Handy–Bessis bounds for the potential 3/r − 3r⁴ + 0.25r⁶ (four dimensions, ℓ = 0)

A particle in four dimensions has H = ½p² + V(r), with V = 3/r − 3r⁴ + 0.25r⁶ and ħ = m = 1. Its angular momentum is ℓ = 0. Bound the lowest level of this sector, E₀.

Bounds, including derived ones, are rounded outwards (lower ones down, upper ones up). Widths and widening factors come from the printed numbers.

The reduced radial function u obeys −0.5u″ + Uu = Eu, with U = 0.375r⁻² + 3r⁻¹ − 3r⁴ + 0.25r⁶, and vanishes at the origin like r^(3/2). The lowest state has no node, so μₜ = ∫rᵗ Gu dr, with G = r^(3/2), are the moments of a positive measure. For a test function Gh, (H − E)Gh = GR with
  R = −0.5h″ − 1.5r⁻¹h′ + (0.25r⁶ − 3r⁴ + 3r⁻¹ − E)h.
At E = E₀, ∫GRu dr = 0. Taking h = rᵗ gives
  0.25μₜ₊₆ − 3μₜ₊₄ − Eμₜ + 3μₜ₋₁ − 0.5t(t + 2)μₜ₋₂ = 0
With μ₀ = 1, in terms of E, μ₁, μ₋₁, μ₂, μ₃, μ₄ and μ₅,
  μ₆ = 4E − 12μ₋₁ + 12μ₄
  μ₇ = −12 + 4Eμ₁ + 6μ₋₁ + 12μ₅
  μ₈ = 16 + 48E − 12μ₁ − 144μ₋₁ + 4Eμ₂ + 144μ₄
  μ₉ = −144 + 30μ₁ + 48Eμ₁ + 72μ₋₁ − 12μ₂ + 4Eμ₃ + 144μ₅

Their Hankel matrix must be positive, also when weighted by r⁻¹. For instance,
  μ₄μ₆ − μ₅² = 4Eμ₄ + 12μ₄² − 12μ₄μ₋₁ − μ₅² ≥ 0
  μ₅μ₇ − μ₆² = −16E² − 96Eμ₄ − 12μ₅ + 96Eμ₋₁ + 4Eμ₁μ₅ − 144μ₄² + 288μ₄μ₋₁ + 12μ₅² + 6μ₅μ₋₁ − 144μ₋₁² ≥ 0
Where that fails, some h has R > 0, which the integral above forbids at E₀. At E = −60,
  h = r⁴ − 11r³ + 44.6r² − 79r + 51.8
  h′ = 4r³ − 33r² + 89.2r − 79
  h″ = 12r² − 66r + 89.2
  R = 0.25r¹⁰ − 2.75r⁹ + 8.15r⁸ + 13.25r⁷ − 120.85r⁶ + 237r⁵ − 95.4r⁴ − 657r³ + 2631r² − 4523.7r + 2692.6 + 273.9r⁻¹
R is positive for r > 0, with minimum 0.098 at r ≈ 2.82. As h > 0 too, the local energy E + R/h exceeds E, and E₀ > −60 (Barta).
At E = −53,
  h = r⁶ − 16.6r⁵ + 113.6r⁴ − 410.1r³ + 823.7r² − 873.115r + 381.898
  h′ = 6r⁵ − 83r⁴ + 454.4r³ − 1230.3r² + 1647.4r − 873.115
  h″ = 30r⁴ − 332r³ + 1363.2r² − 2460.6r + 1647.4
  R = 0.25r¹² − 4.15r¹¹ + 25.4r¹⁰ − 52.725r⁹ − 134.875r⁸ + 1012.02125r⁷ − 2322.6255r⁶ + 1742.545r⁵ + 4801.306r⁴ − 21104r³ + 41062.6r² − 40728.245r + 14326.449 + 2455.3665r⁻¹
R is positive for r > 0, with minimum 0.0046 at r ≈ 3.06. Here h changes sign at r ≈ 2.38 and 3.27. Kept only where h < 0, so that hR < 0, the test function is a trial state of energy below E, so E₀ < −53.
The table has the best bounds found as more moments are used, each with an exactly checked h. Diagonalization guides the search for E. The interval's width is relative to the first excitation energy in this sector, E₁ − E₀ ≈ 13.0.

moments up to | matrix size | E₀ | width | seconds
r⁶ | 4 | ≥ −63.0 | — | 0.03
r⁸ | 5 | ≥ −62.7 | — | 0.04
r¹⁰ | 6 | [−58.5, −9.0] | 3.8 | 0.07
r¹² | 7 | [−58.5, −53.9] | 0.35 | 0.07
r¹⁴ | 8 | [−56.8, −54.1] | 0.21 | 0.08
r¹⁶ | 9 | [−56.6, −55.63] | 0.075 | 0.1
r²⁰ | 11 | [−56.13, −55.95] | 0.014 | 0.2
r²⁴ | 13 | [−56.080, −56.049] | 0.0024 | 0.2
r²⁸ | 15 | [−56.0735, −56.0681] | 4.2×10⁻⁴ | 0.4
r³² | 17 | [−56.0709, −56.06997] | 7.2×10⁻⁵ | 0.6
r⁴⁰ | 21 | [−56.0702292, −56.070210] | 1.5×10⁻⁶ | 1

With moments up to r¹⁶: leaving out the matrix weighted by r⁻¹ widens the interval to [−60.7, −43.4], by a factor of 18. Any positive factor may multiply both the measure and the test function, which changes the recursion. With moments up to r¹⁶, and factors scaled to the diagonalized state's size:

factor | E₀ | width
exp(−0.3r) | [−56.53, −55.4] | 0.087
exp(−0.7r) | [−56.45, −55.2] | 0.096
exp(−2r) | [−56.7, −55.1] | 0.12
exp(−0.05r²) | [−56.51, −55.5] | 0.078
exp(−0.13r²) | [−56.40, −55.3] | 0.085
exp(−0.3r²) | [−56.38, −55.3] | 0.083

None of these factors narrows the interval.

Let E* be the lowest level for ℓ = 1. With test functions r^(5/2) h,
  R = −0.5h″ − 2.5r⁻¹h′ + (0.25r⁶ − 3r⁴ + 3r⁻¹ − E)h
  0.25μₜ₊₆ − 3μₜ₊₄ − Eμₜ + 3μₜ₋₁ − 0.5t(t + 4)μₜ₋₂ = 0
  μ₆ = 4E − 12μ₋₁ + 12μ₄
  μ₇ = −12 + 4Eμ₁ + 10μ₋₁ + 12μ₅
  μ₈ = 24 + 48E − 12μ₁ − 144μ₋₁ + 4Eμ₂ + 144μ₄
At E = −59,
  h = r⁴ − 11r³ + 44.7r² − 79.5r + 52.34
  h′ = 4r³ − 33r² + 89.4r − 79.5
  h″ = 12r² − 66r + 89.4
  R = 0.25r¹⁰ − 2.75r⁹ + 8.175r⁸ + 13.125r⁷ − 121.015r⁶ + 238.5r⁵ − 98.02r⁴ − 646r³ + 2588.3r² − 4440.9r + 2581.36 + 355.77r⁻¹
R is positive for r > 0, with minimum 0.042 at r ≈ 2.80. Also h > 0, so E* > −59.
At E = −53,
  h = r⁶ − 16.4r⁵ + 111r⁴ − 396.8r³ + 790.28r² − 831.9r + 361.944
  h′ = 6r⁵ − 82r⁴ + 444r³ − 1190.4r² + 1580.56r − 831.9
  h″ = 30r⁴ − 328r³ + 1332r² − 2380.8r + 1580.56
  R = 0.25r¹² − 4.1r¹¹ + 24.75r¹⁰ − 50r⁹ − 135.43r⁸ + 982.425r⁷ − 2227.354r⁶ + 1629.5r⁵ + 4717.968r⁴ − 20328.4r³ + 38918.44r² − 37553.46r + 11945.652 + 3165.582r⁻¹
R is positive for r > 0, with minimum 0.0058 at r ≈ 3.04. Here h changes sign at r ≈ 2.30 and 3.22, so E* < −53.
Moments up to r⁴⁰ put E* in [−55.8738599, −55.873848], and E* − E₀ in [0.1963501, 0.1963812].